Quantum bond vibrations in triphenylene, C₁₈H₁₂

In a Su–Schrieffer–Heeger model without Coulomb terms, 18 π electrons in all, each of spin ½, move on 18 carbon atoms, bonded along 1–2–3–4–5–6–1, 4–18–13–14–15–16–17–18, 5–7–8–9–10–11–12–13, 7–12. The one-electron matrix h has −t on each of the 21 bonds, and each t is the coordinate of its own untruncated oscillator, with the potential (t − 1)²/κ and the quantum ω. In units of an unstrained bond's hopping, κ = 0.5 and ω = 0.05. Enclose the ground energy E, counted from the free oscillators' zero-point energy.

Bounds are rounded outwards (lower ones down, upper ones up), and both terms of a bond's energy are rounded so as to lower it. The tables' gaps come from the printed numbers.

At t = 1, det(x + h) = (x³ + 3x² − 3)(x³ − 3x² + 3)(x⁶ − 6x⁴ + 9x² − 3)². The occupied Hückel levels are −2.532, −1.970, −1.970, −1.347, −1.286, −1.286, −0.879, −0.684, −0.684, which before rounding give −25.274. A Lewis structure that doubles 1–6, 2–3, 4–18, 5–7, 8–9, 10–11, 12–13, 14–15, 16–17, at t = 1.5, gives E ≤ −9·2.5 = −22.5.

At any geometry the electrons' energy is at least −tr|X|, with X = h − μ, and tr|X| ≤ tr(A + XA⁻¹X)/2 for every matrix A > 0. That is quadratic in the t's, so H lies above a set of softened harmonic oscillators. For μ = 0 and a diagonal A, each atom adds −A/2. A bond gains −ct², with c the mean of 1/A on its two atoms, and its ground energy is −c/(1 − κc) + (ω/2)(√(1 − κc) − 1).
A = 2, as in McClelland's bound, gives E ≥ −18·1 − 21(0.6667 + 0.0034) = −32.0721. Better, take A = 1.9 on the twelve atoms with two bonds and 2.3 on the six atoms with three bonds:
nine bonds of type 2–2: c = 10/19, 1 − κc = 14/19, energy −0.7143 − 0.0036
six bonds of type 2–3: c = 210/437, 1 − κc = 332/437, energy −0.6326 − 0.0033
six bonds of type 3–3: c = 10/23, 1 − κc = 18/23, energy −0.5556 − 0.0029
So E ≥ −(12·1.9 + 6·2.3)/2 − 9·0.7179 − 6·0.6359 − 6·0.5585 = −31.9275.

From above, relaxing the bonds to t = 1 + κp, with p the bond order, moves the levels to −3.23, −2.59, −2.59, −1.76, −1.66, −1.66, −1.19, −0.92, −0.92, at an elastic cost of 3.890. From the unrounded levels, that determinant gives E ≤ −29.157, and mixing in states with one phonon and one electron–hole pair gives E ≤ −29.182 (40 ms). The unrounded levels' HOMO–LUMO gap goes from 1.368 to 1.841. The tables give upper minus lower bound relative to the upper bound's gain over Hückel, here 3.908. The choice A = |X|, with μ at the Fermi level, makes the inequality exact at one geometry. At the relaxed one its diagonal is 1.77, 1.77, 1.73, 2.01, 2.01, 1.73, 2.01, 1.73, 1.77, 1.77, 1.73, 2.01, 2.01, 1.73, 1.77, 1.77, 1.73, 2.01. The first two rows are worked above, and each later bound is a separate certificate with a full matrix A.
A | E ≥ | gap
a number | −32.0721 | 74%
by number of bonds | −31.9275 | 70%
|X| with every t ≈ 1.30 | −29.276 | 2.4%
|X| at the relaxed geometry | −29.251 | 1.8%
optimized (10 ms) | −29.251 | 1.8%

At the relaxed geometry the comparison potential touches the true one and is convex, so for classical nuclei that geometry is the global minimum (to 10⁻⁶ in energy). The optimized A leaves frequencies of 0.77 to 0.88 times ω. Against the determinant it loses 0.094, 0.29% of that in the potential's minimum and 99.71% in zero-point energy, while the phonon admixture gains 0.025. Uncertified:
bonds | Hückel p | relaxed t | mean t in the lower bound
1–2, 9–10, 15–16 | 0.64 | 1.31 | 1.31
1–6, 2–3, 8–9, 10–11, 14–15, 16–17 | 0.69 | 1.35 | 1.35
3–4, 5–6, 7–8, 11–12, 13–14, 17–18 | 0.60 | 1.30 | 1.30
4–5, 7–12, 13–18 | 0.56 | 1.29 | 1.29
4–18, 5–7, 12–13 | 0.43 | 1.20 | 1.20

one change | range of relaxed t | E ≥, relaxed A | E ≥, optimized A | E ≤ | gap
ω = 0.03 | as above | −29.214 | −29.214 | −29.172 | 1.1%
ω = 0.3 | as above | −29.719 | −29.709 | −29.294 | 10%
ω = 0.5 | as above | −30.093 | −30.068 | −29.368 | 17%
ω = 1 | as above | −31.028 | −30.934 | −29.517 | 33%
κ = 0.1 | 1.04 to 1.07 | −26.072 | −26.072 | −26.056 | 2.0%
κ = 0.2 | 1.08 to 1.14 | −26.868 | −26.868 | −26.837 | 2.0%
κ = 0.3 | 1.12 to 1.21 | −27.663 | −27.663 | −27.619 | 1.9%
κ = 1.2 | 1.44 to 1.85 | −34.803 | −34.802 | −34.662 | 1.5%
κ = 1.5 | 1.52 to 2.07 | −37.182 | −37.181 | −37.015 | 1.4%